Density-matrix bounds for the H₈²⁺ zigzag as it expands, (6e, 8o)

The 8 protons lie in order along a strip of equilateral triangles with the side r = 0.7, 1, 1.3, 1.6, 2, 2.5 and 3 Å. At each point H is the Coulomb Hamiltonian of 6 electrons in the 8 natural orbitals of a ¹Ag CASSCF/6-31G solution. This finite model is defined by its integrals in double precision, and its lower bounds say nothing about the continuum.

Orbitals at 1 Å (C2h labels; main atomic weights):
1 (ag): σ; H3/H6 1s 32%, H4/H5 1s 31%, H2/H7 1s 20%
2 (bu): σ; H2/H7 1s 36%, H3/H6 1s 35%
3 (ag): σ; H1/H8 1s 43%, H4/H5 1s 42%
4 (bu): mixed; H4/H5 1s 55%, H1/H8 1s 29%
5 (ag): σ*; H2/H7 1s 64%, H1/H8 1s 22%
6 (bu): σ*; H1/H8 1s 46%, H3/H6 1s 26%
7 (bu): σ*; H2/H7 1s 46%, H3/H6 1s 34%
8 (ag): σ*; H3/H6 1s 54%, H4/H5 1s 24%

E(r) is H's lowest singlet eigenvalue, in millihartree (mEh) from −3.065 hartree. The correlation energy will mean its depth below the restricted Hartree–Fock solution of H that is reached from Φ, the closed-shell determinant of these orbitals with most weight in that state. How do the lower bounds hold up along this path, and do MP2 or coupled cluster fall below them?

Energy bounds are rounded outwards (lower ones down, upper ones up), and MP2, CCSD and CCSD(T) energies towards E. The bounds' gaps, and the percentages that follow, come from the printed numbers.

⟨H⟩ is linear in the one- and two-electron density matrices (the moments), so its minimum under conditions that every state obeys is a lower bound, here certified in interval arithmetic. The minimizing moments are called the optimum. With annihilators a, occupations n = a†a and their total N, ⟨B†B⟩ ≥ 0 for any linear combination B of monomials aa (D), a†a† (Q) or a†a (G). For aaa (T1) or a†aa (T2), the three-electron terms cancel in ⟨B†B + BB†⟩ ≥ 0. The moments are spin-invariant, and obey the sum rules ⟨X(N − 6)⟩ = ⟨XS_z⟩ = 0 for X = 1 or a†a.

Full CI gives the trial state Ψ (¹Ag), which is numerically exact, so the gaps below are the lower bounds' own slack.
r | natural occupations | weight of Φ | correlation energy | E ≤
0.7 Å | 1.98 1.98 1.93 0.07 0.02 0.01 0.01 0.00 | 0.95 | 88.8 | 630.061
1 Å | 1.96 1.96 1.89 0.10 0.03 0.03 0.02 0.01 | 0.91 | 110 | −110.069
1.3 Å | 1.93 1.92 1.81 0.18 0.06 0.04 0.04 0.02 | 0.84 | 132 | −195.647
1.6 Å | 1.88 1.87 1.70 0.28 0.09 0.07 0.06 0.04 | 0.75 | 162 | −152.664
2 Å | 1.79 1.77 1.52 0.46 0.14 0.13 0.11 0.09 | 0.59 | 222 | −57.16
2.5 Å | 1.62 1.61 1.30 0.69 0.25 0.25 0.14 0.14 | 0.41 | 322 | 38.77
3 Å | 1.46 1.45 1.15 0.85 0.43 0.43 0.12 0.12 | 0.30 | 423 | 88.22

Lower bounds, with each gap as a share of the correlation energy:
r | DQ | DQG | DQG+T1 | DQG+T1+T2
0.7 Å | 405 (253%) | 610.70 (22%) | 619.30 (12%) | 629.770 (0.33%)
1 Å | −382 (247%) | −131.3 (19%) | −122.00 (11%) | −110.596 (0.48%)
1.3 Å | −625 (325%) | −220.5 (19%) | −209.73 (11%) | −196.624 (0.74%)
1.6 Å | −702 (339%) | −181.4 (18%) | −169.22 (10%) | −154.271 (0.99%)
2 Å | −676 (279%) | −89.0 (14%) | −76.28 (8.6%) | −59.62 (1.1%)
2.5 Å | −580 (192%) | 10.1 (8.9%) | 20.60 (5.6%) | 36.10 (0.83%)
3 Å | −483 (135%) | 67.0 (5.0%) | 73.46 (3.5%) | 85.41 (0.66%)
mean seconds | 0.2 | 0.3 | 0.7 | 5.4

Next is the DQG optimum, uncertified. An eigenvalue is the least value of a condition's mean square over B with coefficients of norm 1 (– if above −10⁻⁵). At 2 Å, 2.5 Å and 3 Å another singlet is so close that the optimum may resemble a mixture of states.
r | DQG gap | largest difference from Ψ's occupations | T1 eigenvalue | T2 eigenvalue | gap closed by T1
0.7 Å | 19.361 | 0.051 | −0.0050 | −0.0068 | 44%
1 Å | 21.231 | 0.060 | −0.0095 | −0.013 | 44%
1.3 Å | 24.853 | 0.096 | −0.017 | −0.024 | 43%
1.6 Å | 28.736 | 0.13 | −0.025 | −0.040 | 42%
2 Å | 31.84 | 0.15 | −0.045 | −0.069 | 40%
2.5 Å | 28.67 | 0.12 | −0.071 | −0.11 | 37%
3 Å | 21.22 | 0.22 | −0.094 | −0.15 | 30%

At 0.7 Å, Ψ has the leading weights |22200000⟩ 0.946, |22020000⟩ 0.025, |12110100⟩ 0.0034 (digits are occupations of that point's natural orbitals, in order). The DQG optimum violates T2, for example on orbitals 1, 2 [σ] and 4 [mixed]. Take B₁ = a†₁↓a₄↑a₂↑ and B₂ = a†₂↓a₄↑a₁↑ (braces are anticommutators).
rounded mean of | Ψ | DQG
{B₁†, B₁} = (1−n₁↓)n₂↑n₄↑ + n₁↓(1−n₂↑)(1−n₄↑) = n₁↓ − n₁↓n₂↑ − n₁↓n₄↑ + n₂↑n₄↑ | 0.0070 | 0.0044
{B₂†, B₂} = n₁↑(1−n₂↓)n₄↑ + (1−n₁↑)n₂↓(1−n₄↑) | 0.0039 | 0.0005
{B₁†, B₂} = −[n₄↑ + (1−n₄↑)]a†₂↑a†₂↓a₁↓a₁↑ = −a†₂↑a†₂↓a₁↓a₁↑ | −0.0029 | −0.0030
In the last column the cross term's size exceeds the Cauchy–Schwarz limit √(0.0044×0.0005) = 0.0015. For B = B₁ + 2B₂, ⟨B†B + BB†⟩ = 0.0044 + 4×0.0005 − 4×0.0030 = −0.0056, against 0.0110 in Ψ. Alone, this 2×2 block, the better of two tried, gives E ≥ 610.78, closing 0.4% of the gap.

At 1 Å, Ψ has the leading weights |22200000⟩ 0.908, |22020000⟩ 0.034, |12110100⟩ 0.0093. The DQG optimum violates T1, for example on orbitals 1, 2, 3 [σ] and 6, 7, 8 [σ*]. Take B₁ = a₆↑a₃↑a₂↑, B₂ = a₈↑a₃↑a₁↑ and B₃ = a₇↑a₃↑a₂↑.
rounded mean of | Ψ | DQG
{B₁†, B₁} = n₂↑n₃↑n₆↑ + (1−n₂↑)(1−n₃↑)(1−n₆↑) = 1 − n₂↑ − n₃↑ − n₆↑ + n₂↑n₃↑ + n₂↑n₆↑ + n₃↑n₆↑ | 0.0044 | 0.0062
{B₂†, B₂} = n₁↑n₃↑n₈↑ + (1−n₁↑)(1−n₃↑)(1−n₈↑) | 0.0028 | 0.0046
{B₃†, B₃} = n₂↑n₃↑n₇↑ + (1−n₂↑)(1−n₃↑)(1−n₇↑) | 0.0032 | 0.0023
{B₁†, B₂} = [n₃↑ + (1−n₃↑)]a†₂↑a†₆↑a₈↑a₁↑ = a†₂↑a†₆↑a₈↑a₁↑ | 0.0024 | 0.0032
{B₁†, B₃} = [n₂↑n₃↑ − (1−n₂↑)(1−n₃↑)]a†₆↑a₇↑ = −(1 − n₂↑ − n₃↑)a†₆↑a₇↑ | 0.0004 | −0.0031
{B₂†, B₃} = [n₃↑ + (1−n₃↑)]a†₁↑a†₈↑a₇↑a₂↑ = a†₁↑a†₈↑a₇↑a₂↑ | 0.0010 | 0.0017
For B = B₁ − B₂ + B₃, the last column gives ⟨B†B + BB†⟩ = 0.0062 + 0.0046 + 0.0023 − 2×0.0032 − 2×0.0031 − 2×0.0017 = −0.0029, against 0.0044 in Ψ. Alone, this 3×3 block gains next to nothing.

That optimum also violates T2, for example on orbitals 1, 2 [σ], 4 [mixed] and 6 [σ*]. Take B₁ = a†₂↓a₆↑a₁↑ and B₂ = a†₂↓a₄↑a₁↑.
rounded mean of | Ψ | DQG
{B₁†, B₁} = n₁↑(1−n₂↓)n₆↑ + (1−n₁↑)n₂↓(1−n₆↑) = n₂↓ − n₁↑n₂↓ + n₁↑n₆↑ − n₂↓n₆↑ | 0.0106 | 0.0069
{B₂†, B₂} = n₁↑(1−n₂↓)n₄↑ + (1−n₁↑)n₂↓(1−n₄↑) | 0.0086 | 0.0004
{B₁†, B₂} = [n₁↑(1−n₂↓) − (1−n₁↑)n₂↓]a†₆↑a₄↑ = (n₁↑ − n₂↓)a†₆↑a₄↑ | −0.0028 | −0.0056
In the last column the cross term's size exceeds the Cauchy–Schwarz limit √(0.0069×0.0004) = 0.0017. For B = B₁ + B₂, ⟨B†B + BB†⟩ = 0.0069 + 0.0004 − 2×0.0056 = −0.0039, against 0.0136 in Ψ. Alone, this 2×2 block gains next to nothing.

At 2 Å, where the DQG gap is largest in mEh, Ψ has the leading weights |22200000⟩ 0.590, |22020000⟩ 0.141, |12110010⟩ 0.033. The DQG optimum violates T2, for example on orbitals 3 [σ] and 5, 6 [σ*]. Take B₁ = a†₆↓a₅↑a₃↑ and B₂ = a†₅↓a₆↑a₃↑.
rounded mean of | Ψ | DQG
{B₁†, B₁} = n₃↑n₅↑(1−n₆↓) + (1−n₃↑)(1−n₅↑)n₆↓ = n₆↓ + n₃↑n₅↑ − n₃↑n₆↓ − n₅↑n₆↓ | 0.040 | 0.040
{B₂†, B₂} = n₃↑(1−n₅↓)n₆↑ + (1−n₃↑)n₅↓(1−n₆↑) | 0.036 | −0.001
{B₁†, B₂} = −[n₃↑ + (1−n₃↑)]a†₅↑a†₅↓a₆↓a₆↑ = −a†₅↑a†₅↓a₆↓a₆↑ | −0.027 | −0.032
The last column's −0.001 for B₂ is already impossible, and the cross term makes it worse. For B = B₁ + B₂, ⟨B†B + BB†⟩ = 0.040 − 0.001 − 2×0.032 = −0.025, against 0.022 in Ψ. Alone, this 2×2 block gains next to nothing.

That optimum also violates T1, for example on orbitals 1, 3 [σ] and 4, 5 [σ*]. Take B₁ = a₅↓a₅↑a₄↑, B₂ = a₄↑a₁↓a₁↑, B₃ = a₄↑a₃↑a₁↓ and B₄ = a₄↑a₃↓a₃↑.
rounded mean of | Ψ | DQG
{B₁†, B₁} = n₄↑n₅↑n₅↓ + (1−n₄↑)(1−n₅↑)(1−n₅↓) = 1 − n₄↑ − n₅↑ − n₅↓ + n₄↑n₅↑ + n₄↑n₅↓ + n₅↑n₅↓ | 0.695 | 0.647
{B₂†, B₂} = n₁↑n₁↓n₄↑ + (1−n₁↑)(1−n₁↓)(1−n₄↑) | 0.192 | 0.193
{B₃†, B₃} = n₁↓n₃↑n₄↑ + (1−n₁↓)(1−n₃↑)(1−n₄↑) | 0.052 | 0.088
{B₄†, B₄} = n₃↑n₃↓n₄↑ + (1−n₃↑)(1−n₃↓)(1−n₄↑) | 0.019 | 0.015
{B₁†, B₂} = [n₄↑ + (1−n₄↑)]a†₅↑a†₅↓a₁↓a₁↑ = a†₅↑a†₅↓a₁↓a₁↑ | −0.091 | −0.102
{B₁†, B₃} = [n₄↑ + (1−n₄↑)]a†₅↑a†₅↓a₃↑a₁↓ = a†₅↑a†₅↓a₃↑a₁↓ | 0.045 | 0.030
{B₁†, B₄} = [n₄↑ + (1−n₄↑)]a†₅↑a†₅↓a₃↓a₃↑ = a†₅↑a†₅↓a₃↓a₃↑ | −0.024 | 0.037
{B₂†, B₃} = −[n₁↓n₄↑ − (1−n₁↓)(1−n₄↑)]a†₁↑a₃↑ = (1 − n₁↓ − n₄↑)a†₁↑a₃↑ | −0.035 | −0.006
{B₂†, B₄} = [n₄↑ + (1−n₄↑)]a†₁↑a†₁↓a₃↓a₃↑ = a†₁↑a†₁↓a₃↓a₃↑ | 0.021 | 0.040
{B₃†, B₄} = −[n₃↑n₄↑ − (1−n₃↑)(1−n₄↑)]a†₁↓a₃↓ = (1 − n₃↑ − n₄↑)a†₁↓a₃↓ | −0.005 | −0.026
For B = B₁ + 2B₂ − 2B₃ − 7B₄, the last column gives ⟨B†B + BB†⟩ = 0.647 + 4×0.193 + 4×0.088 + 49×0.015 − 4×0.102 − 4×0.030 − 14×0.037 + 8×0.006 − 28×0.040 − 28×0.026 = −0.340, against 1.946 in Ψ. Alone, this 4×4 block gains next to nothing.

MP2, CCSD (iterated from the CISD amplitudes) and CCSD(T) are floating-point values for the same H, on the restricted Hartree–Fock solution that Φ relaxes to. A value below a lower bound is marked with the first rung that shows it. A – means that the method was not run, the reference being too poor, or did not converge. A ? means that the printed bounds do not decide. Unmarked values lie above E.
r | HOMO–LUMO gap (hartree) | MP2 | CCSD | CCSD(T)
0.7 Å | 0.54 | 654.5 | 630.59 | 630.193
1 Å | 0.46 | −74.7 | −109.12 | −109.86
1.3 Å | 0.37 | −147.0 | −194.06 | −195.41
1.6 Å | 0.31 | −87.5 | −150.4 | −152.788 ?
2 Å | 0.25 | 36.3 | −55.1 | −60.0 < DQG+T1+T2
2.5 Å | 0.20 | 164.1 | 31.0 < DQG+T1+T2 | 17.7 < DQG+T1
3 Å | 0.16 | 213.5 | – | –
CCSD(T) is below this H's exact energy at 2 Å and 2.5 Å, at 2.5 Å by at least 36.10 − 17.7 = 18.4 mEh (5.7% of the correlation energy). CCSD is below this H's exact energy at 2.5 Å, by at least 36.10 − 31.0 = 5.1 mEh (1.6% of the correlation energy).

One point's lower bound and another's upper bound enclose E(3 Å) − E(1.3 Å), which the trial energies put at 283.867.
conditions | at least | at most | width over that
DQG | 67.0 − (−195.647) = 262.647 | 88.22 − (−220.5) = 308.72 | 16%
DQG+T1 | 73.46 − (−195.647) = 269.107 | 88.22 − (−209.73) = 297.95 | 10%
DQG+T1+T2 | 85.41 − (−195.647) = 281.057 | 88.22 − (−196.624) = 284.844 | 1.3%
DQG proves that 1.3 Å is the lowest of these points in this orbital space, whereas DQ cannot rule out 1 Å, 1.6 Å, 2 Å, 2.5 Å or 3 Å.